Bounds on the charge gap of a seven-site cluster with 12 bonds in the Hubbard model

The seven sites have one orbital each, and the 12 bonds are 1–2–3–4, 1–4, 1–5, 1–6, 1–7, 2–4, 2–5, 2–6, 2–7 and 3–5. The Hamiltonian is H = −t Σ hᵢⱼ + U Σ nᵢ↑nᵢ↓, where hᵢⱼ = Σσ (c†ᵢσ cⱼσ + h.c.) hops along a bond. Here t = −1 and U = 8, so energies are in units of |t|.

E(N) is the lowest energy of this finite lattice model with N electrons and any spin. We bound Δ = E(8) + E(6) − 2E(7).

Bounds are rounded outwards (lower ones down, upper ones up). Differences and percentages come from the printed numbers.

The one-electron levels are −2.440, −1.605, −0.616, 0 (twice), 0.876 and 3.785, so seven free electrons leave an open shell, with one in the two orbitals at 0.

energy | N = 6 | N = 7 | N = 8 | second difference
free electrons | −9.322 | −9.322 | −9.322 | 0.000
least interaction energy | 0 | 0 | 8 | 8
best determinant found (upper bounds) | −4.057 | −2.352 | 3.515 | 4.162
Lanczos vector (upper bounds) | −4.566 | −2.801 | 2.705 | 3.741

The Lanczos vectors have spins 0, 1/2 and 1. To prove Δ > 0, lower bounds on E(6) and E(8) must add up to more than 2×(−2.801) = −5.602. For each N we minimize ⟨H⟩ over moments for which ⟨A†B⟩ is a positive semidefinite matrix and ⟨A†(Σnᵢ − N)⟩ = 0, averaging over the four permutations of the sites that preserve H, and verify the dual solution in interval arithmetic. For N = 7 every multiplet has a member with total Sᶻ = ½, so that is fixed too. Rung 0 draws A and B from 1, cᵢσ, nᵢ, nᵢ↑nᵢ↓, cᵢ↑cᵢ↓ and the spins Sᵢ, and each later rung adds a family, all together with adjoints, spin-rotated images and i ↔ j.

rung | added | most moments | seconds | E(6) ≥ | E(7) ≥ | E(8) ≥ | Δ ≥ | Δ ≤
0 | – | 165 | 0.2 | −8.695 | −8.695 | −1.322 | −4.415 | 15.529
1 | nᵢ↓cᵢ↑ on the 7 sites | 233 | 0.2 | −6.137 | −4.089 | 1.463 | 0.928 | 6.317
2 | Sᶻᵢcⱼ↑ + S⁻ᵢcⱼ↓ on the 12 bonds | 654 | 0.6 | −5.144 | −3.120 | 2.278 | 2.736 | 4.379
3 | Sᶻᵢcₖ↑ + S⁻ᵢcₖ↓ on the 9 pairs i, k two bonds apart | 1071 | 1.8 | −4.964 | −2.902 | 2.519 | 3.157 | 3.943
4 | Sᶻᵢ(nⱼ↓ − ½)cⱼ↑ + S⁻ᵢ(nⱼ↑ − ½)cⱼ↓ on the 12 bonds | 1774 | 4.9 | −4.815 | −2.858 | 2.609 | 3.396 | 3.855
5 | nᵢcⱼ↑ on the 12 bonds | 2659 | 14 | −4.767 | −2.851 | 2.636 | 3.471 | 3.841
6 | S⁺ᵢcⱼ↓ on the 12 bonds | 3469 | 57 | −4.767 | −2.847 | 2.636 | 3.471 | 3.833
7 | c†ᵢσ cⱼσ′ and cᵢσ cⱼσ′ on the 12 bonds | 3662 | 66 | −4.756 | −2.842 | 2.640 | 3.486 | 3.823

Rung 1 is the first to prove Δ > 0. By the last, seven electrons are favoured over both 6 and 8 for every chemical potential between −2.801 + 4.756 = 1.955 and 2.640 + 2.801 = 5.441. Rung 3 shows that the determinants' 4.162 is too high. The last brackets on the three energies are 0.190, 0.041 and 0.065 wide, which makes that on Δ 0.337 wide, or 9.0% of the trial states' |Δ|.

Rung 5 gives these bounds when it is told less about the sector.

rung 5 with | E(6) ≥ | E(7) ≥ | E(8) ≥ | Δ ≥ | Δ ≤
no condition on Sᶻ | −4.767 | −2.854 | 2.636 | 3.471 | 3.847
only ⟨Σnᵢ⟩ = N | −4.768 | −2.854 | 2.635 | 3.469 | 3.847

These are some of the last rung's uncertified moments, with the symmetry-averaged trial states' in brackets.

moment | N = 6 | N = 7 | N = 8
⟨n₁⟩ | 0.812 (0.782) | 0.988 (0.986) | 1.196 (1.198)
⟨n₂⟩ | 0.834 (0.848) | 0.973 (0.972) | 1.354 (1.366)
⟨n₃⟩ | 0.840 (0.833) | 1.002 (1.002) | 1.121 (1.118)
⟨n₄⟩ | 0.863 (0.875) | 1.012 (1.014) | 1.092 (1.091)
⟨n₆⟩ | 0.894 (0.894) | 1.006 (1.006) | 1.072 (1.069)
Σ⟨nᵢ↑nᵢ↓⟩ | 0.150 (0.141) | 0.283 (0.272) | 1.202 (1.204)

Around other electron numbers, rung 4 gives:

N | E(N) ≥ | E(N) ≤ | Δ ≥ | trial Δ | Δ ≤
3 | −5.643 | −5.606 | – | – | –
4 | −5.924 | −5.816 | 0.335 | 0.477 | 0.693
5 | −5.654 | −5.549 | 0.359 | 0.716 | 0.926
6 | −4.815 | −4.566 | 0.620 | 0.782 | 1.280
7 | −2.858 | −2.801 | 3.396 | 3.741 | 3.855
8 | 2.609 | 2.705 | 1.191 | 1.466 | 1.658
9 | 9.459 | 9.677 | 0.029 | 0.153 | 0.589
10 | 16.774 | 16.802 | 0.637 | 0.870 | 0.926
11 | 24.782 | 24.797 | – | – | –